# Decoupling the two spins with squares of Cholesky vectors: one C–N π bond and two lone pairs of [H₂N···H···N=CH₂]⁻ with H1 1.13 Å from N2 and 1.42 Å from N5

The reacting complex [H₂N···H···N=CH₂]⁻, with H1 1.13 Å from N2 and 1.42 Å from N5, in a straight line. Bond lengths in Å: N5–C 1.25. We keep 6 electrons in 4 localized RHF/6-31G* orbitals, and freeze the other 20. Filled in the mean field: 1 = p(N5), 2 = sp(N5), 3 = π(N5–C). Empty: 4 = π*(N5–C). The exchange integrals (pq|pq) listed below are rounded up, to keep the repulsion positive.

H = Σ h_pq E_pq + ½ Σ (pq|rs) (E_pq E_rs − δ_qr E_ps), where E_pq = a†_p↑ a_q↑ + a†_p↓ a_q↓. It is defined by these rounded integrals, in millihartree, with h_pq = h_qp and (pq|rs) = (qp|rs) = (rs|pq). Any others are zero.
h11 = −2696, h22 = −3025, h33 = −2339, h44 = −2248, h12 = 12, h14 = −1, h34 = −523
(11|11) = 609, (11|22) = 580, (11|33) = 443, (11|44) = 496, (22|22) = 730, (22|33) = 424, (22|44) = 509, (33|33) = 483, (33|44) = 499, (44|44) = 555
(12|12) = 86, (13|13) = 17, (14|14) = 20, (23|23) = 33, (24|24) = 64, (34|34) = 148
(11|12) = −17, (11|34) = 122, (22|12) = 3, (22|34) = 164, (33|34) = 11, (44|12) = −6, (44|34) = 49
(12|34) = −6, (13|14) = 15, (13|23) = −3, (13|24) = −4, (14|23) = −5, (14|24) = −7, (23|24) = 43

Proved bounds are rounded outwards, and the gaps between them come from the printed numbers. Means, estimates and other approximate numbers below are rounded one at a time, so a list of them can miss its exact total in the last digit, and one that shows as zero may just be small. The bounds and gains that are used to compare choices come from unrounded coefficients, so a proof with rounded ones can differ from them. Choices that are combined are tuned again together, so their gains do not simply add.

The aim is to bound the lowest energy E of 6 electrons from below. Every level has a state with three electrons of each spin. One spin then has 4 states, against 16 for both together. So the plan is to pay for the repulsion between opposite spins with squares, and to solve what is left for each spin exactly.

## A trial state

H is small enough to diagonalize numerically, so we use the ground state and its energy to choose a short trial state, allowing up to seven configurations and 26 determinants in all. For an upper bound, mix these configurations, where |2220⟩ means a†_1↑ a†_1↓ a†_2↑ a†_2↓ a†_3↑ a†_3↓ acting on the vacuum, and so on:
φ1 = |2220⟩
φ2 = |2202⟩
φ3 = |2022⟩
The determinant |2220⟩ has the energy −2·2696 − 2·3025 − 2·2339 + 609 + 730 + 483 + 4·580 + 4·443 + 4·424 − 2·86 − 2·17 − 2·33 = −8782. By the Slater–Condon rules, the lower triangle of ⟨φi|H + 8782|φj⟩ is
φ1: 0
φ2: 148, 738
φ3: 64, 33, 1245
Take ψ = 20 φ1 − 4 φ2 − φ3. Then ⟨ψ|H + 8782|ψ⟩ = −12923 and ⟨ψ|ψ⟩ = 417, so E ≤ −8782 − 12923/417 ≤ −8812.9.

## The repulsion between the spins

For one spin, let δn1 be the occupation of orbital 1 less its value in φ1, let T12 = a†_1 a_2 + a†_2 a_1, and so on, and let X_pq be δn_p for p = q and T_pq for p < q. Then
H = −4716 + H↑ + H↓ + C, with C = Σ (pq|rs) X_pq↑ X_rs↓.
Here H↑ has all the terms that act only on up electrons, along with the mean field of the down electrons in φ1, and likewise H↓. Eliminate δn4, since the δn add up to zero, and factorize C by Cholesky's method, each time taking the largest remaining diagonal element among the T that excite φ1. With the vectors rounded, and their weights lowered to keep the rest positive,
C = 147 L1↑ L1↓ + 63 L2↑ L2↓ + 19 L3↑ L3↓ + C′
L1 = T34 + 0.49 δn1 + 0.78 δn2 − 0.26 δn3 − 0.04 T12
L2 = T24 − 0.06 T13 − 0.11 T14 + 0.67 T23
L3 = T14 + 0.76 T13 − 0.02 T23
Exact elimination shows that the matrix of C′ is positive too, so C′ is a sum of more such terms.

## The plain squares

The square (L↑ + L↓)² shows that L↑ L↓ ≥ −½ L↑² − ½ L↓². Using this for every term cancels the repulsion within each spin too, and leaves each spin the one-electron operator
F = −2149 + 202 δn1 − 13.5 δn2 + 20.5 δn3 + 366.5 δn4 − 4 T12 − T14 + 12 T34
Its lowest eigenvalue, rounded down and checked in exact arithmetic, gives Onsager's bound, E ≥ −4716 − 2·2149.5 = −9015, which is about 202.1 below the upper bound. In φ1, each T_ia from a filled to an empty orbital has ⟨T_ia²⟩ = 1, so these squares have the mean Σ (ia|ia) = 20 + 64 + 148 = 232.

## Squares that nearly vanish

Let A be the anti-Hermitian partner of L, with a†_i a_a − a†_a a_i in place of each such T_ia, and no other terms. Then L + A annihilates φ1. For any w > 0 and any y,
w |L↑ + y A↑ + L↓/4w|² = ½ L↑ L↓ + w |L↑ + y A↑|² + L↓²/16w,
where |B|² = B†B, and the same square with the spins exchanged pays for the other half. The plain square has w = ¼ and y = 0. With y near 1, a larger w lowers φ1 less, but lowers the state that L excites more. Suppose that L has the weight K, and that the state excited by its first T lies Δ above φ1 in F. If nothing else mattered, the best values would be w = √(Δ² + K²)/4K and y = Δ/√(Δ² + K²), and would raise the bound by K + Δ − √(Δ² + K²).

That estimate takes each vector alone, and ignores all other states and terms. The last column is what each really adds to those above it, with every w and y tuned (computed, not proved).

| vector | K | Δ | estimated w | estimated gain | computed gain |
| --- | --- | --- | --- | --- | --- |
| L1 | 147 | 346 | 0.6 | 117.1 | 97.0 |
| L2 | 63 | 380 | 1.5 | 57.8 | 69.9 |
| L3 | 19 | 164.5 | 2.2 | 17.9 | 16.1 |

Treat L1, L2 and L3, and keep the plain squares for the rest. Each spin is then left with the matrix F − Σ K (w |L + y A|² + L²/16w − ½ L²). Rounding can spoil the best w and y, so for a proof we tune them three times, with different safety margins, and keep the best rounded set.
Tuning gives (w, y) = (0.56, 0.89) for L1, (w, y) = (0.9, 1.01) for L2 and (w, y) = (0.62, 0.98) for L3. With one spin's occupations written in a row, the diagonal elements of its matrix are then about
1110: −2058, 1101: −2057, 1011: −2000, 0111: −2034
Its lowest eigenvector has a weight of about 0.90 on the mean field, and its lowest eigenvalue is at least −2058.1. So E ≥ −4716 − 2·2058.1 = −8832.2.

The lower bound is at most 19.3 below the upper bound. Evaluating each nonnegative part in ψ shows where that slack lies.

| part | slack |
| --- | --- |
| the squares for L1 | 2.2 |
| the squares for L2 | 6.4 |
| the squares for L3 | 4.3 |
| the plain squares for the rest of C | 5.6 |
| each spin's matrix, above its lowest eigenvalue | 0.8 |

We also tried measuring each X in the squares from a new centre, found by a numerical search. A proof with the new centres raises the bound by only about 1.0, so keep the simpler one.

## Result

So −8832.2 ≤ E ≤ −8812.9 is proved for this Hamiltonian. The window is 19.3 millihartree wide, against the 30.9 by which the upper bound lies below the mean-field determinant. Diagonalizing in floating point gives E ≈ −8813.5, which isn't part of the proof.

# The same method for 6 electrons in 4 orbitals of [H₂N···H···N=CH₂]⁻ with H1 1.24 Å from N2 and 1.25 Å from N5

The reacting complex [H₂N···H···N=CH₂]⁻, with H1 1.24 Å from N2 and 1.25 Å from N5, in a straight line. We keep 6 electrons in 4 localized RHF/6-31G* orbitals, and freeze the other 20. Filled in the mean field: 1 = σ(H1–N5), 2 = sp(N5), 3 = π(N5–C). Empty: 4 = π*(N5–C). The exchange integrals (pq|pq) listed below are rounded up, to keep the repulsion positive.

H = Σ h_pq E_pq + ½ Σ (pq|rs) (E_pq E_rs − δ_qr E_ps), where E_pq = a†_p↑ a_q↑ + a†_p↓ a_q↓. It is defined by these rounded integrals, in millihartree, with h_pq = h_qp and (pq|rs) = (qp|rs) = (rs|pq). Any others are zero.
h11 = −2950, h22 = −2911, h33 = −2378, h44 = −2256, h12 = −170, h14 = −1, h34 = −535
(11|11) = 716, (11|22) = 539, (11|33) = 437, (11|44) = 491, (22|22) = 729, (22|33) = 439, (22|44) = 505, (33|33) = 485, (33|44) = 501, (44|44) = 552
(12|12) = 43, (13|13) = 22, (14|14) = 32, (23|23) = 29, (24|24) = 49, (34|34) = 149
(11|12) = 41, (11|34) = 138, (22|12) = 18, (22|34) = 151, (33|12) = −9, (33|34) = 16, (44|12) = 5, (44|34) = 45
(12|34) = 20, (13|14) = 24, (13|23) = 8, (13|24) = 14, (14|23) = 14, (14|24) = 21, (23|24) = 34

The aim is to bound the lowest energy E of 6 electrons from below. Every level has a state with three electrons of each spin. One spin then has 4 states, against 16 for both together.

## A trial state

H is small enough to diagonalize numerically, so we use the ground state and its energy to choose a short trial state, allowing up to seven configurations and 26 determinants in all. For an upper bound, mix these configurations, where |2220⟩ means a†_1↑ a†_1↓ a†_2↑ a†_2↓ a†_3↑ a†_3↓ acting on the vacuum, and so on:
φ1 = |2220⟩
φ2 = |2202⟩
φ3 = |2022⟩
φ4 = |0222⟩
The determinant |2220⟩ has the energy −2·2950 − 2·2911 − 2·2378 + 716 + 729 + 485 + 4·539 + 4·437 + 4·439 − 2·43 − 2·22 − 2·29 = −9076. By the Slater–Condon rules, the lower triangle of ⟨φi|H + 9076|φj⟩ is
φ1: 0
φ2: 149, 731
φ3: 49, 29, 971
φ4: 32, 22, 43, 1078
Take ψ = 50 φ1 − 10 φ2 − 2 φ3 − φ4. Then ⟨ψ|H + 9076|ψ⟩ = −82166 and ⟨ψ|ψ⟩ = 2605, so E ≤ −9076 − 82166/2605 ≤ −9107.5.

## The repulsion between the spins

For one spin, let δn1 be the occupation of orbital 1 less its value in φ1, let T12 = a†_1 a_2 + a†_2 a_1, and so on, and let X_pq be δn_p for p = q and T_pq for p < q. Then
H = −4760 + H↑ + H↓ + C, with C = Σ (pq|rs) X_pq↑ X_rs↓.
Eliminate δn4, since the δn add up to zero, and factorize C by Cholesky's method, each time taking the largest remaining diagonal element among the T that excite φ1. With the vectors rounded, and their weights lowered to keep the rest positive,
C = 148 L1↑ L1↓ + 48 L2↑ L2↓ + 22 L3↑ L3↓ + C′
L1 = T34 + 0.62 δn1 + 0.71 δn2 − 0.19 δn3 + 0.13 T12
L2 = T24 + 0.29 T13 + 0.43 T14 + 0.69 T23
L3 = T14 + 0.78 T13 − 0.01 T23 + 0.02 T24
Exact elimination shows that the matrix of C′ is positive too, so C′ is a sum of more such terms.

## The plain squares

The square (L↑ + L↓)² shows that L↑ L↓ ≥ −½ L↑² − ½ L↓². Using this for every term cancels the repulsion within each spin too, and leaves each spin the one-electron operator
F = −2273 + 27.5 δn1 + 78 δn2 + 1.5 δn3 + 347 δn4 − 114 T12 − T14 + 15.5 T34
Its lowest eigenvalue, rounded down and checked in exact arithmetic, gives Onsager's bound, E ≥ −4760 − 2·2273.7 = −9307.4, which is about 199.9 below the upper bound. In φ1, each T_ia from a filled to an empty orbital has ⟨T_ia²⟩ = 1, so these squares have the mean Σ (ia|ia) = 32 + 49 + 149 = 230.

## Squares that nearly vanish

The last column is what each really adds to those above it, with every w and y tuned (computed, not proved).

| vector | K | Δ | estimated w | estimated gain | computed gain |
| --- | --- | --- | --- | --- | --- |
| L1 | 148 | 345.5 | 0.6 | 117.6 | 97.6 |
| L2 | 48 | 269 | 1.4 | 43.8 | 61.7 |
| L3 | 22 | 319.5 | 3.6 | 21.2 | 21.9 |

Treat L1, L2 and L3, and keep the plain squares for the rest.
Tuning gives (w, y) = (0.55, 0.89) for L1, (w, y) = (0.77, 1.01) for L2 and (w, y) = (0.96, 1.04) for L3. With one spin's occupations written in a row, the diagonal elements of its matrix are then about
1110: −2183, 1101: −2178, 1011: −2154, 0111: −2074
Its lowest eigenvector has a weight of about 0.99 on the mean field, and its lowest eigenvalue is at least −2183.5. So E ≥ −4760 − 2·2183.5 = −9127.

The lower bound is at most 19.5 below the upper bound.

| part | slack |
| --- | --- |
| the squares for L1 | 1.8 |
| the squares for L2 | 7.5 |
| the squares for L3 | 3.2 |
| the plain squares for the rest of C | 6.3 |
| each spin's matrix, above its lowest eigenvalue | 0.7 |

We also tried measuring each X in the squares from a new centre, found by a numerical search. A proof with the new centres raises the bound by only about 1.2, so keep the simpler one.

## Result

So −9127.0 ≤ E ≤ −9107.5 is proved for this Hamiltonian. The window is 19.5 millihartree wide, against the 31.5 by which the upper bound lies below the mean-field determinant. Diagonalizing in floating point gives E ≈ −9107.8, which isn't part of the proof.

# The same method for 6 electrons in 4 orbitals of [H₂N···H···N=CH₂]⁻ with H1 1.71 Å from N2 and 1.06 Å from N5

The reacting complex [H₂N···H···N=CH₂]⁻, with H1 1.71 Å from N2 and 1.06 Å from N5, in a straight line. Bond lengths in Å: N5–C 1.25. We keep 6 electrons in 4 localized RHF/6-31G* orbitals, and freeze the other 20. Filled in the mean field: 1 = σ(H1–N5), 2 = sp(N5), 3 = π(N5–C). Empty: 4 = π*(N5–C). The exchange integrals (pq|pq) listed below are rounded up, to keep the repulsion positive.

H = Σ h_pq E_pq + ½ Σ (pq|rs) (E_pq E_rs − δ_qr E_ps), where E_pq = a†_p↑ a_q↑ + a†_p↓ a_q↓. It is defined by these rounded integrals, in millihartree, with h_pq = h_qp and (pq|rs) = (qp|rs) = (rs|pq). Any others are zero.
h11 = −3195, h22 = −2960, h33 = −2475, h44 = −2271, h12 = −160, h34 = −558
(11|11) = 773, (11|22) = 531, (11|33) = 440, (11|44) = 474, (22|22) = 730, (22|33) = 455, (22|44) = 495, (33|33) = 493, (33|44) = 505, (44|44) = 547
(12|12) = 36, (13|13) = 24, (14|14) = 32, (23|23) = 29, (24|24) = 42, (34|34) = 152
(11|12) = 24, (11|34) = 144, (22|12) = 29, (22|34) = 151, (33|12) = −6, (33|34) = 26, (44|12) = 5, (44|34) = 35
(12|34) = 19, (13|14) = 25, (13|23) = 9, (13|24) = 14, (14|23) = 14, (14|24) = 20, (23|24) = 32

The aim is to bound the lowest energy E of 6 electrons from below. Every level has a state with three electrons of each spin. One spin then has 4 states, against 16 for both together.

## A trial state

H is small enough to diagonalize numerically, so we use the ground state and its energy to choose a short trial state, allowing up to seven configurations and 26 determinants in all. For an upper bound, mix these configurations, where |2220⟩ means a†_1↑ a†_1↓ a†_2↑ a†_2↓ a†_3↑ a†_3↓ acting on the vacuum, and so on:
φ1 = |2220⟩
φ2 = |2202⟩
φ3 = |2022⟩
The determinant |2220⟩ has the energy −2·3195 − 2·2960 − 2·2475 + 773 + 730 + 493 + 4·531 + 4·440 + 4·455 − 2·36 − 2·24 − 2·29 = −9738. By the Slater–Condon rules, the lower triangle of ⟨φi|H + 9738|φj⟩ is
φ1: 0
φ2: 152, 716
φ3: 42, 29, 929
Take ψ = 20 φ1 − 4 φ2 − φ3. Then ⟨ψ|H + 9738|ψ⟩ = −13383 and ⟨ψ|ψ⟩ = 417, so E ≤ −9738 − 13383/417 ≤ −9770.0.

## The repulsion between the spins

For one spin, let δn1 be the occupation of orbital 1 less its value in φ1, let T12 = a†_1 a_2 + a†_2 a_1, and so on, and let X_pq be δn_p for p = q and T_pq for p < q. Then
H = −4848 + H↑ + H↓ + C, with C = Σ (pq|rs) X_pq↑ X_rs↓.
Eliminate δn4, since the δn add up to zero, and factorize C by Cholesky's method, each time taking the largest remaining diagonal element among the T that excite φ1. With the vectors rounded, and their weights lowered to keep the rest positive,
C = 151 L1↑ L1↓ + 41 L2↑ L2↓ + 22 L3↑ L3↓ + C′
L1 = T34 + 0.72 δn1 + 0.76 δn2 − 0.06 δn3 + 0.13 T12
L2 = T24 + 0.33 T13 + 0.48 T14 + 0.76 T23
L3 = T14 + 0.82 T13 − 0.04 T23 + 0.01 T24
Exact elimination shows that the matrix of C′ is positive too, so C′ is a sum of more such terms.

## The plain squares

The square (L↑ + L↓)² shows that L↑ L↓ ≥ −½ L↑² − ½ L↓². Using this for every term cancels the repulsion within each spin too, and leaves each spin the one-electron operator
F = −2558 − 139.5 δn1 + 53.5 δn2 − 48 δn3 + 290.5 δn4 − 107 T12 + 25 T34
Its lowest eigenvalue, rounded down and checked in exact arithmetic, gives Onsager's bound, E ≥ −4848 − 2·2559.9 = −9967.8, which is about 197.8 below the upper bound. In φ1, each T_ia from a filled to an empty orbital has ⟨T_ia²⟩ = 1, so these squares have the mean Σ (ia|ia) = 32 + 42 + 152 = 226.

## Squares that nearly vanish

The last column is what each really adds to those above it, with every w and y tuned (computed, not proved).

| vector | K | Δ | estimated w | estimated gain | computed gain |
| --- | --- | --- | --- | --- | --- |
| L1 | 151 | 338.5 | 0.6 | 118.8 | 96.7 |
| L2 | 41 | 237 | 1.5 | 37.5 | 57.0 |
| L3 | 22 | 430 | 4.9 | 21.4 | 24.9 |

Treat L1, L2 and L3, and keep the plain squares for the rest.
Tuning gives (w, y) = (0.53, 0.88) for L1, (w, y) = (0.75, 1.05) for L2 and (w, y) = (1.37, 1.1) for L3. With one spin's occupations written in a row, the diagonal elements of its matrix are then about
1110: −2471, 1101: −2468, 1011: −2454, 0111: −2304
Its lowest eigenvector has a weight of about 1.00 on the mean field, and its lowest eigenvalue is at least −2470.9. So E ≥ −4848 − 2·2470.9 = −9789.8.

The lower bound is at most 19.8 below the upper bound.

| part | slack |
| --- | --- |
| the squares for L1 | 2.0 |
| the squares for L2 | 7.3 |
| the squares for L3 | 4.1 |
| the plain squares for the rest of C | 5.8 |
| each spin's matrix, above its lowest eigenvalue | 0.4 |
| rounding of the total and of the rows above | 0.2 |

We also tried measuring each X in the squares from a new centre, found by a numerical search. A proof with the new centres raises the bound by only about 1.8, so keep the simpler one.

## Result

So −9789.8 ≤ E ≤ −9770.0 is proved for this Hamiltonian. The window is 19.8 millihartree wide, against the 32 by which the upper bound lies below the mean-field determinant. Diagonalizing in floating point gives E ≈ −9770.8, which isn't part of the proof.

# The same method for 4 electrons in 5 orbitals of CrO₄²⁻

CrO₄²⁻, tetrahedral at the metal. We keep 4 electrons in 5 localized RHF/def2-SVP orbitals, and freeze the other 54. Filled in the mean field: 1 = p(O4), 2 = p′(O4). Empty: 3 = dx²−y²(Cr), 4 = outer π(Cr–O4), 5 = outer π′(Cr–O4). Outer orbitals lie beyond the valence shells. The exchange integrals (pq|pq) listed below are rounded up, to keep the repulsion positive.

H = Σ h_pq E_pq + ½ Σ (pq|rs) (E_pq E_rs − δ_qr E_ps), where E_pq = a†_p↑ a_q↑ + a†_p↓ a_q↓. It is defined by these rounded integrals, in units of 5 millihartree, with h_pq = h_qp and (pq|rs) = (qp|rs) = (rs|pq). Any others are zero.
h11 = −379, h22 = −379, h33 = −158, h44 = −120, h55 = −119, h13 = 42, h14 = 43, h15 = 77, h23 = 23, h24 = 77, h25 = −43, h34 = −27, h35 = −17
(11|11) = 132, (11|22) = 120, (11|33) = 69, (11|44) = 110, (11|55) = 116, (22|22) = 132, (22|33) = 68, (22|44) = 115, (22|55) = 111, (33|33) = 119, (33|44) = 63, (33|55) = 62, (44|44) = 111, (44|55) = 102, (55|55) = 112
(12|12) = 7, (13|13) = 8, (14|14) = 9, (15|15) = 21, (23|23) = 4, (24|24) = 21, (25|25) = 9, (34|34) = 4, (35|35) = 2, (45|45) = 5
(11|13) = −16, (11|14) = −16, (11|15) = −28, (11|23) = −7, (11|24) = −25, (11|25) = 14, (11|34) = 12, (11|35) = 8, (11|45) = 4, (22|13) = −14, (22|14) = −14, (22|15) = −25, (22|23) = −9, (22|24) = −28, (22|25) = 16, (22|34) = 12, (22|35) = 6, (22|45) = −4, (33|12) = 1, (33|13) = 12, (33|14) = −4, (33|15) = −7, (33|23) = 7, (33|24) = −7, (33|25) = 4, (33|34) = −5, (33|35) = −3, (33|45) = 1, (44|12) = 4, (44|13) = −13, (44|14) = −14, (44|15) = −23, (44|23) = −8, (44|24) = −25, (44|25) = 13, (44|34) = 11, (44|35) = 6, (55|12) = −4, (55|13) = −13, (55|14) = −13, (55|15) = −25, (55|23) = −6, (55|24) = −23, (55|25) = 14, (55|34) = 10, (55|35) = 7
(12|13) = −1, (12|14) = −1, (12|15) = 1, (12|23) = −1, (12|24) = −1, (12|25) = −1, (12|34) = 1, (12|45) = 2, (13|14) = 4, (13|15) = 7, (13|23) = 4, (13|24) = 6, (13|25) = −3, (13|34) = −5, (13|35) = −3, (13|45) = −1, (14|15) = 10, (14|23) = 2, (14|24) = 10, (14|25) = −3, (14|34) = −4, (14|35) = −2, (14|45) = −1, (15|23) = 3, (15|24) = 15, (15|25) = −10, (15|34) = −6, (15|35) = −4, (23|24) = 4, (23|25) = −2, (23|34) = −3, (23|35) = −1, (24|25) = −10, (24|34) = −6, (24|35) = −3, (24|45) = 1, (25|34) = 3, (25|35) = 2, (25|45) = −1, (34|35) = 2, (35|45) = 1

The aim is to bound the lowest energy E of 4 electrons from below. Every level has a state with two electrons of each spin. One spin then has 10 states, against 100 for both together.

## A trial state

H is small enough to diagonalize numerically, so we use the ground state and its energy to choose a short trial state, allowing up to seven configurations and 26 determinants in all. For an upper bound, mix these configurations, where |↑↓020⟩ means a†_1↑ a†_2↓ a†_4↑ a†_4↓ acting on the vacuum, and so on:
φ1 = |22000⟩
φ2 = |↑↑0↓↓⟩ − |↑↓0↑↓⟩ − |↓↑0↓↑⟩ + |↓↓0↑↑⟩
φ3 = |20020⟩
φ4 = |02002⟩
φ5 = |↑↓020⟩ − |↓↑020⟩
φ6 = |↑↓002⟩ − |↓↑002⟩
φ7 = |020↑↓⟩ − |020↓↑⟩
The determinant |22000⟩ has the energy −2·379 − 2·379 + 132 + 132 + 4·120 − 2·7 = −786. By the Slater–Condon rules, the lower triangle of ⟨φi|H + 786|φj⟩ is
φ1: 0
φ2: 66, 1960
φ3: 21, 56, 453
φ4: 21, 56, 0, 460
φ5: −20, −60, −4, 0, 892
φ6: 20, 60, 0, 4, 10, 906
φ7: 20, 60, 0, 4, −22, 14, 900
Take ψ = 100 φ1 − 3 φ2 − 4 φ3 − 4 φ4 + 2 φ5 − 2 φ6 − 2 φ7. Then ⟨ψ|H + 786|ψ⟩ = −48912 and ⟨ψ|ψ⟩ = 10092, so E ≤ −786 − 48912/10092 ≤ −790.84.

## The repulsion between the spins

For one spin, let δn1 be the occupation of orbital 1 less its value in φ1, let T12 = a†_1 a_2 + a†_2 a_1, and so on, and let X_pq be δn_p for p = q and T_pq for p < q. Then
H = −504 + H↑ + H↓ + C, with C = Σ (pq|rs) X_pq↑ X_rs↓.
Eliminate δn5, since the δn add up to zero, and factorize C by Cholesky's method, each time taking the largest remaining diagonal element among the T that excite φ1. With the vectors rounded, and their weights lowered to keep the rest positive,
C = 20.3 L1↑ L1↓ + 10.6 L2↑ L2↓ + 5.5 L3↑ L3↓ + 3.1 L4↑ L4↓ + 1.5 L5↑ L5↓ + 1.1 L6↑ L6↓ + C′
L1 = T15 − 0.14 δn1 + 0.86 δn3 + 0.1 δn4 + 0.05 T12 + 0.33 T13 + 0.48 T14 + 0.14 T23 + 0.71 T24 − 0.48 T25 − 0.29 T34 − 0.19 T35
L2 = T24 − 0.46 δn2 + 0.33 δn3 − 0.32 δn4 − 0.16 T12 + 0.12 T13 + 0.29 T14 + 0.05 T15 + 0.18 T23 − 0.29 T25 − 0.17 T34 − 0.02 T35 + 0.09 T45
L3 = T13 − 0.37 δn1 − 0.07 δn2 + 3.34 δn3 − 0.05 δn4 − 0.2 T12 + 0.07 T14 + 0.04 T15 + 0.5 T23 − 0.01 T24 + 0.1 T25 − 0.5 T34 − 0.3 T35 − 0.2 T45
L4 = T14 − 0.44 δn1 + 0.13 δn2 − 0.49 δn3 − 0.29 δn4 − 0.27 T12 + 0.01 T13 + 0.03 T15 − 0.03 T23 + 0.74 T25 − 0.13 T34 + 0.01 T35 − 0.35 T45
L5 = T23 + 0.2 δn1 − 1.02 δn2 + 0.37 δn3 − 0.83 δn4 − 0.17 T12 + 0.04 T13 − 0.01 T14 − 0.02 T15 + 0.05 T24 − 0.15 T25 − 0.26 T34 + 0.21 T35 + 0.18 T45
L6 = T25 − 0.06 δn1 + 0.06 δn2 − 0.75 δn3 − 0.31 δn4 − 0.19 T12 + 0.01 T13 + 0.14 T14 − 0.12 T15 − 0.04 T23 + 0.01 T24 + 0.1 T34 + 0.17 T35 + 0.14 T45
Exact elimination shows that the matrix of C′ is positive too, so C′ is a sum of more such terms.

## The plain squares

The square (L↑ + L↓)² shows that L↑ L↓ ≥ −½ L↑² − ½ L↓². Using this for every term cancels the repulsion within each spin too, and leaves each spin the one-electron operator
F = −177 + 36.5 δn1 + 38.5 δn2 + 47.5 δn3 + 255 δn4 + 260.5 δn5 − 2 T12 − 11.5 T13 + T14 − 5.5 T23 + 1.5 T25 + 13.5 T34 + 6.5 T35 − T45
Its lowest eigenvalue, rounded down and checked in exact arithmetic, gives Onsager's bound, E ≥ −504 − 2·185.41 = −874.82, which is about 83.98 below the upper bound. In φ1, each T_ia from a filled to an empty orbital has ⟨T_ia²⟩ = 1, so these squares have the mean Σ (ia|ia) = 8 + 9 + 21 + 4 + 21 + 9 = 72.

## Squares that nearly vanish

The last column is what each really adds to those above it, with every w and y tuned (computed, not proved).

| vector | K | Δ | estimated w | estimated gain | computed gain |
| --- | --- | --- | --- | --- | --- |
| L1 | 20.3 | 224 | 2.8 | 19.38 | 18.79 |
| L2 | 10.6 | 216.5 | 5.1 | 10.34 | 6.98 |
| L3 | 5.5 | 11 | 0.6 | 4.20 | 6.00 |
| L4 | 3.1 | 218.5 | 17.6 | 3.08 | 1.99 |
| L5 | 1.5 | 9 | 1.5 | 1.38 | 0.29 |
| L6 | 1.1 | 222 | 50.5 | 1.10 | 0.74 |

Treat L1, L2, L3 and L4, and keep the plain squares for the rest.
Tuning gives (w, y) = (0.34, 0.85) for L1, (w, y) = (0.42, 0.95) for L2, (w, y) = (0.26, 0.94) for L3 and (w, y) = (1.32, 0.95) for L4. With one spin's occupations written in a row, the lowest diagonal elements of its matrix are then about
11000: −155.4, 10100: −162.5, 01100: −163.6, 10010: 24.9, 01010: 24.6, 00110: −0.1, 01001: 36.1, 00101: 16.6
Its lowest eigenvector has a weight of about 0.24 on the mean field, and its lowest eigenvalue is at least −168.53. So E ≥ −504 − 2·168.53 = −841.06.

The lower bound is at most 50.22 below the upper bound.

| part | slack |
| --- | --- |
| the squares for L1 | 9.92 |
| the squares for L2 | 2.89 |
| the squares for L3 | 3.36 |
| the squares for L4 | 0.64 |
| the plain squares for the rest of C | 4.92 |
| each spin's matrix, above its lowest eigenvalue | 28.48 |
| rounding of the total and of the rows above | 0.01 |

## Recentring

Each spin can now move away from the mean field without paying for the repulsion between the two spins' displacements. To make it pay, measure each X from a new centre x. Then
C = Σ (pq|rs) [(X↑ − x)_pq (X↓ − x)_rs + x_pq (X↑ + X↓ − x)_rs].
Treat the first term as before, with the same A, and give each spin its own linear term and half of the constant. The best centres are the means of the X in the lowest state, or mixture of states, that results.

In the present eigenvector, the largest means are about −0.62 for δn1, 0.76 for δn3 and 0.77 for T13. With every vector treated, and the centres tuned to suit, going back to the plain square would lose about 0.61 for L5 and 0.82 for L6 (computed, not proved). So treat the same vectors as before. For that choice, a numerical search leads to the centres −0.09 for δn1, −0.04 for δn2, 0.12 for δn3, 0.01 for δn5, −0.1 for T12, 0.06 for T13, −0.04 for T14, −0.03 for T15, −0.09 for T23, −0.03 for T24, 0.01 for T25 and 0.02 for T34.
Tuning gives (w, y) = (0.67, 0.9) for L1, (w, y) = (0.79, 0.96) for L2, (w, y) = (0.3, 0.88) for L3 and (w, y) = (2.4, 1.05) for L4. With one spin's occupations written in a row, the lowest diagonal elements of its matrix are then about
11000: −151.7, 10100: −148.6, 01100: −149.2, 10010: −2.0, 01010: 1.3, 00110: −38.6, 01001: 13.2, 00101: −11.9
Its lowest eigenvector has a weight of about 0.27 on the mean field, and its lowest eigenvalue is at least −152.32. So E ≥ −504 − 2·152.32 = −808.64.

The lower bound is at most 17.80 below the upper bound.

| part | slack |
| --- | --- |
| the squares for L1 | 3.17 |
| the squares for L2 | 1.30 |
| the squares for L3 | 5.29 |
| the squares for L4 | 0.33 |
| the plain squares for the rest of C | 5.25 |
| each spin's matrix, above its lowest eigenvalue | 2.47 |
| rounding of the total and of the rows above | −0.01 |

## Result

So −808.64 ≤ E ≤ −790.84 is proved for this Hamiltonian. The window is 17.80 wide (about 89 millihartree), against the 4.84 by which the upper bound lies below the mean-field determinant. Diagonalizing in floating point gives E ≈ −793.13, which isn't part of the proof.